BH₃⁷⁺ as an irregular cluster: a lower bound from the local energy, built term by term

An electron moves around these fixed nuclei, with positions (x, y, z) in bohr:
  1: charge 5 at (−0.01, 0, 0.01)
  2: charge 1 at (−0.48, 0.16, −0.53)
  3: charge 1 at (0.75, 0.46, −0.36)
  4: charge 1 at (0.57, −0.38, −0.45)
E is the ground-state energy. In atomic units, without the constant repulsion between the nuclei, H = −∇²/2 + V, where V is the sum over the nuclei of −(charge)/(distance from the nucleus). Write Δ for ∇².
A variational calculation with many Gaussians gives E ≈ −16.125 (computed). The task is to prove a lower bound without a basis set.

Terms that are alike share a coefficient, and are written as sums:
  Σ is over all the nuclei
  Σ_A is over nucleus 1
  Σ_B is over nucleus 2
  Σ_C is over nucleus 3
  Σ_D is over nucleus 4
  Σ_K is over the pair (1, 2), 0.73 apart
  Σ_L is over the pair (1, 4), 0.83 apart
  Σ_M is over the pair (3, 4), 0.86 apart
  Σ_N is over the pair (1, 3), 0.96 apart
  Σ_O is over the pair (2, 4), 1.2 apart
  Σ_T is over the triple (1, 3, 4)
  Σ_U is over the triple (1, 2, 4)
Inside a sum, a, b and d are the electron's distances from the first, second and third nucleus. So |∇a| = 1 and Δa = 2/a, and c = ∇a·∇b is the cosine of the angle between the directions to the two nuclei. Also r² = x² + y² + z².

The local energy of φ = exp(−S) is
  W = Hφ/φ = V + ΔS/2 − |∇S|²/2.
For any state ψ, integration by parts gives ⟨ψ|H − W|ψ⟩ = ∫|∇ψ − ψ∇φ/φ|²/2 ≥ 0, so E ≥ inf W (Barta's inequality). Here S must be finite inside the region. It may have cusps, but no kink across a surface, which would add a delta function to W. W is concave in the coefficients of S, so optimizing them is a convex problem with one constraint for each configuration, and only a few constraints are active. Adding a multiple of f to S changes W at the rate Δf/2 − ∇S·∇f. It can raise the best bound by at most its coefficient times the sum of these rates, weighted by the active constraints' Lagrange multipliers. Limits are for ε → 0⁺. Where W diverges, the constraint is that its leading coefficient is not negative, and the rates are those of that coefficient. The rates use the printed coefficients. Multipliers and optimized values are only computed. The multipliers add up to 1, apart from those where W diverges, and negligible ones are left out. “Proved” means that W ≥ the bound was verified for all configurations by interval arithmetic on boxes, with 1/r as a coordinate far away, and with each pole bounded through its coefficient. Proved bounds are rounded down, and the gaps and their percentages come from the bounds and E as printed.

Start with S = α Σ_A(a) + β Σ_B(a) + γ Σ_C(a) + δ Σ_D(a), a product of orbitals on all the nuclei. W's poles at the nuclei must not be negative, so α ≥ 5, β ≥ 1, γ ≥ 1 and δ ≥ 1. But far away all the ∇a are parallel, so |∇S|² tends to at least 64, and the best bound is only −32. S needs each cusp only near its own nucleus.

Each new term comes from a scan of simple ones, with additive constants sized from the variational calculation. Every candidate in turn is added, with all the coefficients roughly optimized, and one is picked by how close its bound comes to the computed E, with a penalty for a long formula. The other candidates shown are sampled afterwards, favouring those that gain, but leaving out any that beat it or nearly tie. Pairs of the candidates shown are tried too, though some may be skipped. A pair is kept only if it looks clearly better than those tried that include the term picked and have no tiny coefficient. The search also tries dropping a term that it added earlier. These tries are reported only when they are adopted.

Round 1. About 410 candidates are tried for a term ηf, including these:
  f = ln(Σ(exp(−4a))), for which, with m for the sum, ∇m = Σ((−4 exp(−4a))∇a), Δm = Σ((16 − 8/a) exp(−4a)) and Δf = Δm/m − |∇m|²/m².
  f = Σ_U(1/(a + b + d)).
  f = Σ_O(a/(1 + b)), Δf = Σ_O(2/(a(1 + b)) − 2a/(b(1 + b)²) − 2c/(1 + b)² + 2a/(1 + b)³).
  f = z²/(0.02 + r²)², Δf = 2/(0.02 + r²)² − 28z²/(0.02 + r²)³ + 24r²z²/(0.02 + r²)⁴.
With all the coefficients optimized again:
  f | best η | bound
  ln(Σ(exp(−4a))) | −0.26 | −16.5
  Σ_U(1/(a + b + d)) | −1.2 | −27.8
  Σ_O(a/(1 + b)) | −2.6 | −23.1
  z²/(0.02 + r²)² | no gain (meaning under about 1% of what is left to gain)
Keep ln(Σ(exp(−4a))), so that S = α Σ_A(a) + β Σ_B(a) + γ Σ_C(a) + δ Σ_D(a) + η ln(Σ(exp(−4a))).
With η = −0.258, δ = 0.05, γ = 0.04, β = 0.06 and α = 4.11, E ≥ −16.53 is proved, which leaves a gap of 0.41 to the computed E.
At the optimum, the active constraints are:
  (1) (0.04, 0.22, −0.01), 0.23 from nucleus 1: multiplier 0.44
  (2) (−0.06, −0.19, −0.02), 0.20 from nucleus 1: multiplier 0.38
  (3) (−0.07, −0.04, 0.12), 0.13 from nucleus 1: multiplier 0.15
  (4) (0.61, −0.4, −0.48), 0.054 from nucleus 4: multiplier 0.03

Round 2. About 400 candidates are tried for a term ζf, including these:
  f = ln(Σ_A(exp(−6a)) + 0.1 Σ_B(exp(−6a)) + Σ_C(exp(−6a)) + Σ_D(exp(−6a))).
  f = ln(Σ_A(exp(−4a)) + 1.5 Σ_B(exp(−4a)) + Σ_C(exp(−4a)) + Σ_D(exp(−4a))).
  f = ln(Σ_A(exp(−4a)) + 0.5 Σ_B(exp(−4a)) + Σ_C(exp(−4a)) + Σ_D(exp(−4a))).
  f = Σ_T(ln(a² + b² + d²)).
  f = ln(0.5 Σ_A(exp(−5a)) + Σ_B(exp(−5a)) + Σ_C(exp(−5a)) + Σ_D(exp(−5a))).
  f = Σ_L(ln(0.2 + ab)), Δf = Σ_L(2a/(b(0.2 + ab)) + 2b/(a(0.2 + ab)) + 2c/(0.2 + ab) − a²/(0.2 + ab)² − b²/(0.2 + ab)² − 2abc/(0.2 + ab)²).
The rates are left out, because not all their weighted sums are reliable.
With all the coefficients optimized again:
  f | best ζ | bound
  ln(Σ_A(exp(−6a)) + 0.1 Σ_B(exp(−6a)) + Σ_C(exp(−6a)) + Σ_D(exp(−6a))) | −0.041 | −16.47
  ln(Σ_A(exp(−4a)) + 1.5 Σ_B(exp(−4a)) + Σ_C(exp(−4a)) + Σ_D(exp(−4a))) | 0.22 | −16.48
  ln(Σ_A(exp(−4a)) + 0.5 Σ_B(exp(−4a)) + Σ_C(exp(−4a)) + Σ_D(exp(−4a))) | −0.24 | −16.47
  Σ_T(ln(a² + b² + d²)) | −0.013 | −16.51
  ln(0.5 Σ_A(exp(−5a)) + Σ_B(exp(−5a)) + Σ_C(exp(−5a)) + Σ_D(exp(−5a))) | 0.23 | −16.37
  Σ_L(ln(0.2 + ab)) | −0.010 | −16.52
Keep ln(0.5 Σ_A(exp(−5a)) + Σ_B(exp(−5a)) + Σ_C(exp(−5a)) + Σ_D(exp(−5a))), so that S = α Σ_A(a) + β Σ_B(a) + γ Σ_C(a) + δ Σ_D(a) + η ln(Σ(exp(−4a))) + ζ ln(0.5 Σ_A(exp(−5a)) + Σ_B(exp(−5a)) + Σ_C(exp(−5a)) + Σ_D(exp(−5a))).
With ζ = 0.23, η = −0.57, δ = 0.02, γ = 0.02, β = 0.03 and α = 4.03, E ≥ −16.39 is proved, which leaves a gap of 0.27.
At the optimum, the active constraints are:
  (1) (−0.04, −0.16, 0.05), 0.17 from nucleus 1: multiplier 0.39
  (2) (0.04, 0.15, 0.09), 0.18 from nucleus 1: multiplier 0.35
  (3) (−0.05, 0.11, −0.35), 0.38 from nucleus 1: multiplier 0.24
  (4) (0.63, −0.41, −0.49), 0.078 from nucleus 4: multiplier 0.02

Round 3. About 400 candidates are tried for a term κf, including these:
  f = Σ_A(√(0.2 + a²)), Δf = Σ_A(3/√(0.2 + a²) − a²/((0.2 + a²)√(0.2 + a²))).
  f = ln(Σ(1/(1 + a))), for which, with m for the sum, ∇m = Σ((−1/(1 + a)²)∇a), Δm = Σ(2/(1 + a)³ − 2/(a(1 + a)²)) and Δf = Δm/m − |∇m|²/m².
  f = Σ_L(a/(1 + b)), Δf = Σ_L(2/(a(1 + b)) − 2a/(b(1 + b)²) − 2c/(1 + b)² + 2a/(1 + b)³).
  f = y²/(0.05 + r²)², Δf = 2/(0.05 + r²)² − 28y²/(0.05 + r²)³ + 24r²y²/(0.05 + r²)⁴.
  f = Σ_K(ab/(a + b)), Δf = Σ_K(2a/(b(a + b)) + 2b/(a(a + b)) + 2c/(a + b) − 2a(2 + c)/(a + b)² − 2b(2 + c)/(a + b)² + 4ab(1 + c)/(a + b)³).
With all the coefficients optimized again:
  f | rates at (1), (2), (3), (4) | weighted sum | best κ | bound
  Σ_A(√(0.2 + a²)) | 1.2, 1.1, −0.77, −3.6 | 0.60 | 0.13 | −16.312
  ln(Σ(1/(1 + a))) | 0.37, 0.28, −0.23, −1.5 | 0.16 | 0.64 | −16.287
  Σ_L(a/(1 + b)) | 0.46, 0.27, −1.1, −9.9 | −0.19 | −0.19 | −16.359
  y²/(0.05 + r²)² | −390, −270, 23, 3.0 | −240 | −0.000037 | −16.365
  Σ_K(ab/(a + b)) | −0.031, −0.21, −0.62, −2.0 | −0.27 | −0.092 | −16.361
Keep ln(Σ(1/(1 + a))), so that S = α Σ_A(a) + β Σ_B(a) + γ Σ_C(a) + δ Σ_D(a) + η ln(Σ(exp(−4a))) + ζ ln(0.5 Σ_A(exp(−5a)) + Σ_B(exp(−5a)) + Σ_C(exp(−5a)) + Σ_D(exp(−5a))) + κ ln(Σ(1/(1 + a))).
With κ = 0.64, ζ = 0.23, η = −0.612, δ = 0.101, γ = 0.09, β = 0.114 and α = 4.086, E ≥ −16.291 is proved, which leaves a gap of 0.17.
At the optimum, the active constraints are:
  (1) (−0.03, 0.16, −0.32), 0.37 from nucleus 1: multiplier 0.38
  (2) (0.17, 0.01, 0.19), 0.25 from nucleus 1: multiplier 0.3
  (3) (−0.09, −0.25, 0.03), 0.26 from nucleus 1: multiplier 0.23
  (4) (−0.046, −0.021, 0.097), 0.096 from nucleus 1: multiplier 0.09
  (5) (ε − 0.01, 0, 0.01), on nucleus 1: εW → α − 3.6η − 4.55ζ − 0.38κ − 5 (to three digits), multiplier 0.96
  (6) (0.57 + ε, −0.38, −0.45), on nucleus 4: εW → δ − 3.72η − 4.88ζ − 0.394κ − 1 (to three digits), multiplier 0.086

Round 4. About 390 candidates are tried for a term νf, including these:
  f = Σ_K(a/(0.3 + b)), Δf = Σ_K(2/(a(0.3 + b)) − 2a/(b(0.3 + b)²) − 2c/(0.3 + b)² + 2a/(0.3 + b)³).
  f = Σ_N((a − b)²), Δf = Σ_N(12 − 4a/b − 4b/a − 4c).
  f = Σ_N(a/(a + b)), Δf = Σ_N(2/(a(a + b)) − 2(2 + c)/(a + b)² − 2a/(b(a + b)²) + 4a(1 + c)/(a + b)³).
  f = Σ_K(ab/(1 + a + b)), Δf = Σ_K(2a/(b(1 + a + b)) + 2b/(a(1 + a + b)) + 2c/(1 + a + b) − 2a(2 + c)/(1 + a + b)² − 2b(2 + c)/(1 + a + b)² + 4ab(1 + c)/(1 + a + b)³).
  f = Σ_K((a − b)³), Δf = Σ_K(−6a²/b + 30a + 6b²/a − 30b − 12ac + 12bc).
  f = Σ_N(1/(a + b)), Δf = Σ_N(−2/(a(a + b)²) − 2/(b(a + b)²) + 4(1 + c)/(a + b)³).
  f = Σ_M(a/(0.1 + b)), Δf = Σ_M(2/(a(0.1 + b)) − 2a/(b(0.1 + b)²) − 2c/(0.1 + b)² + 2a/(0.1 + b)³).
With all the coefficients optimized again:
  f | rates at (1), (2), (3), (4), (5), (6) | weighted sum | best ν | bound
  Σ_K(a/(0.3 + b)) | −3.3, −0.78, −1.1, 4.5, 0.97, 0 | −0.40 | −0.067 | −16.262
  Σ_N((a − b)²) | 5.93, 5.17, −3.45, −15.1, −1.92, 0 | −0.19 | no gain
  Σ_N(a/(a + b)) | −1.83, −1.40, −0.867, 3.27, 1.04, 0 | −0.022 | no gain
  Σ_K(ab/(1 + a + b)) | −0.18, −0.68, −0.59, 1.9, 0.42, 0 | 0.17 | 0.18 | −16.271
  Σ_K((a − b)³) | −1.4, 4.4, −2.3, 7.9, 1.6, 0 | 2.5 | 0.011 | −16.272
  Σ_N(1/(a + b)) | 0.97, 1.2, 3.5, 0.82, −1.1, 0 | 0.55 | 0.015 | −16.282
  Σ_M(a/(0.1 + b)) | 2.3, 1.8, −3.5, 0.046, 0, −86 | −6.8 | no gain
Keep Σ_K(a/(0.3 + b)), so that S = α Σ_A(a) + β Σ_B(a) + γ Σ_C(a) + δ Σ_D(a) + η ln(Σ(exp(−4a))) + ζ ln(0.5 Σ_A(exp(−5a)) + Σ_B(exp(−5a)) + Σ_C(exp(−5a)) + Σ_D(exp(−5a))) + κ ln(Σ(1/(1 + a))) + ν Σ_K(a/(0.3 + b)).
With ν = −0.07, κ = 0.58, ζ = 0.26, η = −0.651, δ = 0.087, γ = 0.08, β = 0.092 and α = 4.127, E ≥ −16.268 is proved, which leaves a gap of 0.14.

So far, S = 4.127 Σ_A(a) + 0.092 Σ_B(a) + 0.08 Σ_C(a) + 0.087 Σ_D(a) − 0.651 ln(Σ(exp(−4a))) + 0.26 ln(0.5 Σ_A(exp(−5a)) + Σ_B(exp(−5a)) + Σ_C(exp(−5a)) + Σ_D(exp(−5a))) + 0.58 ln(Σ(1/(1 + a))) − 0.07 Σ_K(a/(0.3 + b))
gives E ≥ −16.268. The gap is 0.89% of the binding energy, −E.

The search went further. Those steps are left out, as each gained little or was not proved, but they did lead to a better bound. The best one proved is E ≥ −16.253, which leaves a gap of 0.13, and comes from
  S = 4.123 Σ_A(a) + 0.087 Σ_B(a) + 0.097 Σ_C(a) + 0.106 Σ_D(a) − 0.646 ln(Σ(exp(−4a))) + 0.26 ln(0.5 Σ_A(exp(−5a)) + Σ_B(exp(−5a)) + Σ_C(exp(−5a)) + Σ_D(exp(−5a))) + 0.5 ln(Σ(1/(1 + a))) − 0.05 Σ_K(a/(0.3 + b)) − 0.05 Σ_T(ln(a + b + d)).